The ground-state spin of Mn₉ as a ring of 3 diamonds

Sites 1, 4, 7 are Mn³⁺ (s = 2); sites 2, 3, 5, 6, 8, 9 are Mn⁴⁺ (s = 3/2). H = Σ J Sᵢ·Sⱼ over 15 bonds (model values, cm⁻¹):
J = 60 on 1–2, 1–3, 1–8, 1–9, 2–4, 3–4, 4–5, 4–6, 5–7, 6–7, 7–8, 7–9
J = 10 on 2–3, 5–6, 8–9
Without diagonalizing, which total spin from 0 to 15 has the least energy E(S)? M is the total Sᶻ.

Bounds are rounded outwards (lower ones down, upper ones up). Differences and the percentage come from the printed bounds.

Lieb–Mattis fails on the loop 1–2–3–1, with its 3 antiferromagnetic bonds. A best collinear state turns 2, 3, 5, 6, 8, 9 down and frustrates 2–3, 5–6, 8–9, for an energy −2227.5 + 2×67.5 = −2092.5 and |M| = 3.

S(A) sums the spins on the sites A, and a ⊗ b → c gives the sizes of two spins and of their sum. In a coupled state Sᵢ acts as gᵢS(A) (projection theorem), with g = 1 at first. Joining A to B adds the energy K times the product S(A)·S(B), where K = Σ J gᵢgⱼ over the bonds between them:
  Align S(2,3,8,9) to 6: g = 1/4, inner bonds 2×10×2.25 = 45.
  Align S(4,7) to 4: g = 1/2.
  Align S(5,6) to 3: g = 1/2, inner bonds 10×2.25 = 22.5.
  S₁ with S(2,3,8,9), 2 ⊗ 6 → 4: product (20 − 6 − 42)/2 = −14, K = 4×60×(1/4) = 60, energy −840; g scales by (6 − 14)/20 = −2/5 and 7/5.
  S(1,2,3,8,9) with S(5,6), 4 ⊗ 3 → 7: product (56 − 20 − 12)/2 = 12, K = 0, energy 0; g scales by (20 + 12)/56 = 4/7 and 3/7.
  S(1,2,3,5,6,8,9) with S(4,7), 7 ⊗ 4 → 3: product (12 − 56 − 20)/2 = −32, K = 4×60×(1/5)×(1/2) + 4×60×(3/14)×(1/2) = 348/7, energy −11136/7.
So min E ≤ 45 + 22.5 − 840 − 11136/7 = −33087/14, with S = 3. A matrix-product state certifies E(3) ≤ −2413. Any sector with a lower bound above that is out.

Split H − 240M into solvable pieces and their symmetry images, whose minima add up to a lower bound. M′ is a piece's own M:
  27.5 S₁·S(2,8) − 55M′ is least at 2 ⊗ 3 → 1: 27.5×(−8) − 55×1 = −275 [12 images]
  2.5 S(1,2,3)² − 10M′ is least at spin 1: 2.5×2 − 10×1 = −5; likewise S(1,8,9)², S(2,3,4)², S(4,5,6)², S(5,6,7)² and S(7,8,9)²
Bonds in several pieces get their full J: 2×27.5 + 5 = 60 on 1–2; 2×5 = 10 on 2–3 (and bonds equivalent by symmetry). The pieces' fields total 4×55 + 2×10 = 240 on every site. Subtract the squares' s(s+1) terms, 202.5. The sum is −12×275 − 6×5 − 202.5 = −3532.5, so at M = S, E(S) ≥ −3532.5 + 240S. That reaches −2413 at S ≈ 4.66, and excludes S ≥ 5.

A moment bound minimizes ⟨H⟩ requiring only ⟨O†O⟩ ≥ 0 for spin polynomials O of a given degree (at degree 3, scalars and vectors on connected sites), and that S² acts as S(S+1) in the moments used. Optimality adds two facts about a sector's lowest state: ⟨[H, Sᵢ·Sⱼ×Sₖ]⟩ = 0, and ⟨[O, [H, O]]⟩ ≥ 0 for O = Σ c Sᵢ·Sⱼ. Certified bounds on E(S) (costs are for S = 3), with a dash where one wasn't run:
S | multiplets | degree 1 (5 moments, <0.1 s) ≥ | degree 2 (52, <0.1 s) ≥ | + optimality (52, 0.1 s) ≥ | + degree 3 (192, 0.3 s) ≥ | trial ≤
0 | 1835 | −2264.6 | −1844.6 | – | – | –
1 | 5160 | −2605.2 | −2029.0 | – | – | –
2 | 7550 | −2856.8 | −2220.5 | −2220.2 | −2216.2 | −2210.1
3 | 8680 | −3104.9 | −2415.7 | −2415.2 | −2413.2 | −2413.0
4 | 8556 | −3267.6 | −2255.8 | −2253.8 | −2248.3 | −2247.2
5 | 7463 | −3067.6 | −2051.9 | – | – | –
The spins not listed are already excluded.

Degree 1 removes S = 0; degree 2 removes S = 1, 2 and 4. E(3) is enclosed to 0.2 cm⁻¹ (0.0083% of 2413). So the ground state has S = 3, as the collinear state suggests. The lowest level of another spin lies between −2248.3 + 2413 = 164.7 and −2247.2 + 2413.2 = 166 cm⁻¹ higher.

Uncertified mean ⟨Sᶻᵢ⟩ at M = S = 3 in the last relaxation (trial state in brackets): −1.46 (−1.46) on {1,4,7}, 1.23 (1.23) on {2,3,5,6,8,9}.